Conditions for an energy difference from 2-RDM bounds: 7 electrons in 6 orbitals of SiC⁻ at 2.70 Å

SiC⁻, with its nuclei 2.70 Å apart along z. We keep 7 electrons in 6 atom-centred combinations of ROHF/cc-pVDZ orbitals of the doublet, and freeze the other 14. They are 1 = s(Si), 2 = px(Si), 3 = px(C), 4 = py(Si), 5 = py(C), 6 = pz(C).

H = Σ h_pq E_pq + ½ Σ (pq|rs)(E_pq E_rs − δ_qr E_ps), where E_pq = a_p†a_q + b_p†b_q, and a and b annihilate up and down electrons. Our bounds are for this finite model, defined by these rounded integrals, with h_pq = h_qp, (pq|rs) = (qp|rs) = (rs|pq) and all others zero. All energies are in millihartree.
h11 = −1944, h22 = −1583, h33 = −1684, h44 = −1583, h55 = −1684, h66 = −1766, h16 = 74, h23 = 15, h45 = 15
(11|11) = 409, (11|22) = 351, (11|33) = 179, (11|44) = 351, (11|55) = 179, (11|66) = 202, (22|22) = 341, (22|33) = 188, (22|44) = 303, (22|55) = 185, (22|66) = 204, (33|33) = 560, (33|44) = 185, (33|55) = 503, (33|66) = 481, (44|44) = 341, (44|55) = 188, (44|66) = 204, (55|55) = 560, (55|66) = 481, (66|66) = 514
(12|12) = 74, (13|13) = 1, (14|14) = 74, (15|15) = 1, (16|16) = 7, (23|23) = 3, (24|24) = 19, (26|26) = 3, (35|35) = 28, (36|36) = 26, (45|45) = 3, (46|46) = 3, (56|56) = 26
(11|16) = 1, (11|23) = −10, (11|45) = −10, (22|16) = −4, (22|23) = −7, (22|45) = −6, (33|16) = −5, (33|23) = −17, (33|45) = −15, (44|16) = −4, (44|23) = −6, (44|45) = −7, (55|16) = −5, (55|23) = −15, (55|45) = −17, (66|16) = −9, (66|23) = −14, (66|45) = −14
(12|13) = −4, (12|26) = −2, (12|36) = −4, (13|26) = −1, (14|15) = −4, (14|46) = −2, (14|56) = −4, (15|46) = −1, (16|23) = −2, (16|45) = −2, (23|45) = 2, (24|35) = 2, (25|35) = −1, (34|35) = −1

Let Δ be the energy of the lowest triplet with 6 electrons less that of the lowest doublet with 7, which is an ionization energy within these orbitals. The difference of two lower bounds only estimates Δ. A rigorous window takes each lower bound against the other state's upper bound, so its width is the sum of the two gaps. Which conditions narrow it? The variational 2-RDM (two-electron reduced density matrix) lower bound, or bootstrap, is a semidefinite program. Its unknowns are the one- and two-body moments (expectation values), and it minimizes ⟨H⟩ under conditions that the true state meets. The moments that it finds, the minimizer, need not be those of any state. They can be taken real, and averaged over spin rotations and the changes of orbitals' signs that leave H unchanged. For an open shell, averaging over rotations makes the program smaller but the bound weaker. We start with the sum rules ⟨N⟩ = 7, ⟨E_pq N⟩ = 7⟨E_pq⟩ and ⟨S²⟩ = ¾ for the doublet, or ⟨N⟩ = 6, ⟨E_pq N⟩ = 6⟨E_pq⟩ and ⟨S²⟩ = 2 for the triplet, and with ⟨O†O⟩ ≥ 0 for every O that removes two electrons (the P condition), adds two (Q) or moves one (G). At each step we try further conditions, going on to larger ones, up to a limit, if none gains much. We shortlist them by their results, and from that list keep for both states the cheapest that narrows the window at least nine tenths as much as the best. Where a cost differs between the states we give the larger.

For orbital 1, say, n1 = E11, m1 = 2 − n1, q1 = n1 − 1, S1 is its spin, and s1 projects on single occupation. Numbers are computed in floating point unless they are called proved. Proved bounds are rounded outwards. Unproved energies and gains can be off by 1 in their last digit, as we round them so that they add up. Working uses the printed numbers, an expectation value given without working uses the unrounded moments, and a 0 may be a small number rounded.

The upper bounds come from trial states. Their main configurations are given as the number of electrons in each orbital, with their weights rounded down.
With 7 electrons, the lowest doublet eigenvector is at −6645.764, with 211111 68.1%, 211201 12.1%, 220111 12.1%, 202201 1.7%, 220021 1.7%, 202111 1.3%.
With 6 electrons, an equal mixture of the two degenerate lowest triplet eigenvectors is at −6600.622, with 211101 33.4%, 210111 33.4%, 211011 8.2%, 201111 8.2%, 201201 4.4%, 220011 4.4%.
They put Δ at 45.142.

Step 1. P, Q and G leave gaps of 19.066 and 32.074. So the difference of the two lower bounds has an error of −13.008, and the window on Δ has width 51.140.

We look at the doublet. We show a few of the moments, rounded, in units of 10⁻³. We mostly pick ones that differ a lot from the trial state's, or that a test below depends on.
moment | meaning | trial state | minimizer
q3 | excess electrons in px(C) | −112 | −147
q3q5 | excess electrons in px(C) times excess electrons in py(C) | −34 | −89
S2·S5 | spin correlation of px(Si) and py(C) | −205 | −148
S2·S6 | spin correlation of px(Si) and pz(C) | −253 | −198
S3·S4 | spin correlation of px(C) and py(Si) | −205 | −148
E53² | a pair from px(C) to py(C) | −11 | −32
E32E54 | electrons from px(Si) to px(C) and from py(Si) to py(C) | 228 | 4
Against the trial state, the minimizer changes the terms of H that move no electrons by −18.36. Among the others, it saves most on moving two electrons from px(Si) and py(Si) to px(C) and py(C) (−0.89), then a pair from px(C) to py(C) (−0.61), then a pair from px(Si) to py(Si) (−0.46).

To find the numbered tests, we scan thousands of simple inequalities at the minimizer, and pick a few that it breaks, favouring short ones with a large estimated gain. For contrast, we sometimes add one that it meets.

(1) Let T = S1 + S4 + S5, the spin of s(Si), py(Si) and py(C), and X = s5 − s1 − s4. If just 5 is singly occupied, X = 1 and a spin is left over, so T² ≥ ¾. Otherwise X ≤ 0. So T² ≥ ¾X.
⟨T² − ¾X⟩ = ⟨(3/2) s1 + (3/2) s4 + 2 S1·S4 + 2 S1·S5 + 2 S4·S5⟩ = (3/2)(8) + (3/2)(789) + 2(−1) + 2(2) + 2(−544) = 109.5, so it holds. The trial state gives 276.

(2) X = −q3 − q5, or 2 less the electrons in px(C) and py(C), takes integer values, so X² ≥ X.
⟨X⟩ = ⟨−q3 − q5⟩ = −(−147) − (−147) = 294
⟨X²⟩ = ⟨2 − s3 − s5 + 2 q3q5⟩ = 2000 − 796 − 796 + 2(−89) = 230
⟨½X(X − 1)⟩ = ½(230) − ½(294) = −32, which is impossible. The trial state gives 29.9.

We look at the triplet.
moment | meaning | trial state | minimizer
s3 | px(C) singly occupied | 557 | 693
S3·S5 | spin correlation of px(C) and py(C) | 14 | 74
S3·S6 | spin correlation of px(C) and pz(C) | 116 | 159
E21² | a pair from s(Si) to px(Si) | −33 | −70
E62E36 | electrons from px(Si) to pz(C) and from pz(C) to px(C) | −283 | −444
Against the trial state, the minimizer changes the terms of H that move no electrons by −22.72. Among the others, it saves most on moving a pair from s(Si) to px(Si) (−2.75), then a pair from s(Si) to py(Si) (−2.75), then an electron from s(Si) to pz(C) (−1.78).

Erdahl's T2 condition is ⟨O†O + OO†⟩ ≥ 0 for any sum O of products of a creator followed by two annihilators. The three-body terms cancel.
(3) This tests the amplitude for moving an electron from px(Si) to px(C) with the T2 operators u = E62a2, v = E63a2 and w = E62a3, writing (u,v) for ⟨u†v + vu†⟩.
(u,u) = ⟨½ − ½ s2 − ½ q2q6⟩ = 500 − ½(784) − ½(2) = 107
(v,v) = ⟨½ + ½ q2q3 − ½ q2q6 − ½ q3q6 − 2 S3·S6⟩ = 500 + ½(−134) − ½(2) − ½(−12) − 2(159) = 120
(w,w) = ⟨½ + ½ q2q3 − ½ q2q6 − ½ q3q6 − 2 S2·S6⟩ = 500 + ½(−134) − ½(2) − ½(−12) − 2(−85) = 608
(u,v) = ⟨½ E32 − ½ E32m2 + ½ E62E36⟩ = ½(439) − ½(308) + ½(−444) = −156.5
(u,w) = ⟨−½ E32m2 − ½ E32q6 − ½ E62E36⟩ = −½(308) − ½(79) − ½(−444) = 28.5
(v,w) = ⟨−¼ − ¼ q2q3 + ¼ q2q6 + ¼ q3q6 − S2·S3 + S2·S6 + S3·S6⟩ = −250 − ¼(−134) + ¼(2) + ¼(−12) − (−304) + (−85) + 159 = 159
For O = 5u + 5v − w, (O,O) = 25(107) + 25(120) + 608 + 50(−156.5) − 10(28.5) − 10(159) = −3417, which is impossible. The trial state gives 4861.

(4) X = −q3 − q5 − q6, or 3 less the electrons in px(C), py(C) and pz(C), takes integer values, so X² ≥ X.
⟨X⟩ = ⟨−q3 − q5 − q6⟩ = −(−290) − (−290) − (−33) = 613
⟨X²⟩ = ⟨3 − s3 − s5 − s6 + 2 q3q5 + 2 q3q6 + 2 q5q6⟩ = 3000 − 693 − 693 − 935 + 2(−73) + 2(−12) + 2(−12) = 485
⟨½X(X − 1)⟩ = ½(485) − ½(613) = −64, which is impossible. The trial state gives 11.1.

Braces limit O to some orbitals. Three sets in braces give the orbitals for each of O's three factors. Doublet or quartet limits O to that spin. We can ask that a few orbitals have a positive reduced density matrix, with only the electron numbers and spins that the other orbitals can complete. Its higher moments are new unknowns, shared with any other condition on those orbitals.
A condition's cost is its number of Lagrange multipliers: one for an equation or inequality, and r(r + 1)/2 for each spin block with r rows, which makes 2034 for P, Q and G. Its gain is the rise in the bound when we add it and solve again.
To search for good orbitals for a type of condition, we estimate the gains of many choices for one state, solve with up to three of the most promising, and list the best for that state. Other candidates may just take the orbitals of a numbered test. In all we solve with 18 conditions, and list 9.
condition | cost | doublet's gain | triplet's gain | error | width
(2) for every choice of orbitals | 15 | 1.737 | 4.415 | −10.330 | 44.988
density matrix of {3,5} | 15 | 1.737 | 2.240 | −12.505 | 47.163
(4) for every choice of orbitals | 20 | 1.406 | 10.630 | −3.784 | 39.104
T2 on {1,6} | 39 | 0.005 | 0.131 | −12.882 | 51.004
T2 on {2,3,6}†{4,5}{4,5} | 84 | 1.470 | 1.171 | −13.307 | 48.499
density matrix of {1,4,5} | 104 | 0.087 | 1.266 | −11.829 | 49.787
density matrix of {2,3,6} | 104 | 1.163 | 2.082 | −12.089 | 47.895
quartet T2 on {2,3,4,5} | 300 | 0.781 | 0.889 | −12.900 | 49.470
T2 on {1,4,6} | 423 | 0.007 | 0.285 | −12.730 | 50.848
We keep (4) for every choice of orbitals, and the gaps become 17.660 and 21.444.

Step 2. The triplet has the larger gap.
moment | meaning | trial state | minimizer
S2·S3 | spin correlation of px(Si) and px(C) | −249 | −319
S3·S5 | spin correlation of px(C) and py(C) | 14 | 48
S4·S5 | spin correlation of py(Si) and py(C) | −249 | −319
E32 | an electron from px(Si) to px(C) | 433 | 539
E54 | an electron from py(Si) to py(C) | 433 | 539

T1 is like T2, but for products of three annihilators. The negative eigenvalues of the whole T1 matrix, over spin orbitals, add up to −655 in those units, with most weight on products of the orbitals 234 (8%), 245 (8%), 236 (6%) and 456 (6%). Those of T2 add up to −1716, led by 6†35 (3%), 6†23 (3%), 6†45 (3%) and 3†23 (2%).

(5) W = 3 S1·S6 − 5 S1·S2 vanishes unless s(Si) has an unpaired electron. If only orbital 6 has one too, W ≥ −9/4, and if only 2 has, W ≥ −5/4. If both have, W is −½ in the quartet and −3 or 4 in the doublets. So W ≥ −3 s1.
⟨3 s1 + 3 S1·S6 − 5 S1·S2⟩ = 3(28) + 3(−10) − 5(6) = 24, so it holds. The trial state gives 53.

T2′ extends T2 by letting each of its two squares add its own single annihilators, on any of the same orbitals, to O.
We solve with 27 conditions, and list 10.
condition | cost | doublet's gain | triplet's gain | error | width
density matrix of {2,4,5} | 104 | 5.759 | 1.150 | −8.393 | 32.195
density matrix of {1,2,6} | 104 | 0.009 | 0.506 | −3.287 | 38.589
T1 on {2,3,4,5} | 220 | 1.449 | 1.484 | −3.749 | 36.171
quartet T2 on {1,4,5,6} | 300 | 0.070 | 0.329 | −3.525 | 38.705
T2 on {1,4,6} | 423 | 0.007 | 0.253 | −3.538 | 38.844
T2′ on {1,6}†{2,3}{4,5} | 442 | 2.041 | 0.748 | −5.077 | 36.315
T2′ on {2,3,6} | 606 | 1.184 | 0.339 | −4.629 | 37.581
density matrix of {2,3,4,5} | 846 | 10.326 | 7.186 | −6.924 | 21.592
T1 on {2,3,4,5,6} | 875 | 4.672 | 2.609 | −5.847 | 31.823
quartet T2 on {1,4,6}†{1,3,4,5,6}{2,3,4,5,6} | 1035 | 0.156 | 0.422 | −3.518 | 38.526
We keep the density matrix of {2,3,4,5}, and the gaps become 7.334 and 14.258. The window is narrower, but the two errors cancel less well than before.

Step 3. The triplet has the larger gap.
moment | meaning | trial state | minimizer
S2·S5 | spin correlation of px(Si) and py(C) | −57 | −108
S2·S6 | spin correlation of px(Si) and pz(C) | −74 | 10
S4·S6 | spin correlation of py(Si) and pz(C) | −74 | 10
E32 | an electron from px(Si) to px(C) | 433 | 517
E54 | an electron from py(Si) to py(C) | 433 | 517

(6) The spin of pz(C) can couple to py(C) only while that holds one electron, and S5·S6 is −¾ in a singlet and ¼ in a triplet. So S5·S6 ≤ ¼ s5.
⟨¼ s5 − S5·S6⟩ = ¼(596) − 139 = 10, so it holds. The trial state gives 23.3.

We solve with 11 conditions, and list 5.
condition | cost | doublet's gain | triplet's gain | error | width
T2 on {6}†{2,3,4,5}{2,3,4,5} | 157 | 1.358 | 0.909 | −7.373 | 19.325
T1 on {1,4,5,6} | 220 | 0.808 | 0.836 | −6.896 | 19.948
T2′ on {6}†{2,4,5}{3,4,5} | 321 | 1.357 | 0.835 | −7.446 | 19.400
T2′ on {6}†{2,3,4,5}{2,3,4,5} | 372 | 1.361 | 0.912 | −7.373 | 19.319
density matrix of {3,4,5,6} | 846 | 2.964 | 6.569 | −3.319 | 12.059
We keep the density matrix of {3,4,5,6}, and the gaps become 4.370 and 7.689.

Step 4. The triplet has the larger gap. The unit is now 10⁻⁴.
moment | meaning | trial state | minimizer
S2·S3 | spin correlation of px(Si) and px(C) | −2492 | −3252
S2·S6 | spin correlation of px(Si) and pz(C) | −740 | 851
E32 | an electron from px(Si) to px(C) | 4330 | 4946
E61 | an electron from s(Si) to pz(C) | −1290 | −1777
E62E36 | electrons from px(Si) to pz(C) and from pz(C) to px(C) | −2835 | −3715

(7) This tests the amplitude for moving an electron from px(Si) to px(C) with the T2 operators u = E62a2, v = E63a2 and w = E62a3.
(u,u) = ⟨½ − ½ s2 − ½ q2q6⟩ = 900
(v,v) = ⟨½ + ½ q2q3 − ½ q2q6 − ½ q3q6 − 2 S3·S6⟩ = 2161
(w,w) = ⟨½ + ½ q2q3 − ½ q2q6 − ½ q3q6 − 2 S2·S6⟩ = 3021
(u,v) = ⟨½ E32 − ½ E32m2 + ½ E62E36⟩ = −956
(u,w) = ⟨−½ E32m2 − ½ E32q6 − ½ E62E36⟩ = 338
(v,w) = ⟨−¼ − ¼ q2q3 + ¼ q2q6 + ¼ q3q6 − S2·S3 + S2·S6 + S3·S6⟩ = 3022
For O = 3u + 3v − 2w, (O,O) = 9(900) + 9(2161) + 4(3021) + 18(−956) − 12(338) − 12(3022) = −17895, which is impossible. The trial state gives 36210.

We solve with 11 conditions, and list 6.
condition | cost | doublet's gain | triplet's gain | error | width
T2 on {6}†{2}{2,3} | 7 | 0.991 | 0.305 | −4.005 | 10.763
T2 on {2,3,6}†{2,6}{3,6} | 276 | 1.100 | 0.666 | −3.753 | 10.293
quartet T2 on {1,4,5,6} | 300 | 0.041 | 0.498 | −2.862 | 11.520
T2 on {2,3,6} | 423 | 1.121 | 0.769 | −3.671 | 10.169
T2′ on {1,6}†{1,2,3}{2,3,6} | 744 | 1.141 | 1.148 | −3.312 | 9.770
density matrix of {2,3,5,6} | 846 | 2.812 | 4.120 | −2.011 | 5.127
We keep the density matrix of {2,3,5,6}, and the gaps become 1.558 and 3.569.

For comparison, P, Q and G would leave 13.865 and 27.539 with all of T1 at a cost of 2695, or 10.050 and 20.965 with all of T2′ at a cost of 30201.

For the member of the multiplet with Sz = S, which S₊ annihilates, instead of the average over rotations, P, Q and G alone would cost 5772 and leave an energy gap of 14.328 for the doublet and 19.415 for the triplet.

For the conditions that we kept, the Lagrange multipliers write H as a constant plus terms with nonnegative expectation values (a sum-of-squares certificate, too long to print). Rounding them and the trial states, checking in exact arithmetic and rounding the result outwards proves −6647.322 ≤ E(doublet) ≤ −6645.763 and −6604.192 ≤ E(triplet) ≤ −6600.622.
So 41.571 ≤ Δ ≤ 46.700.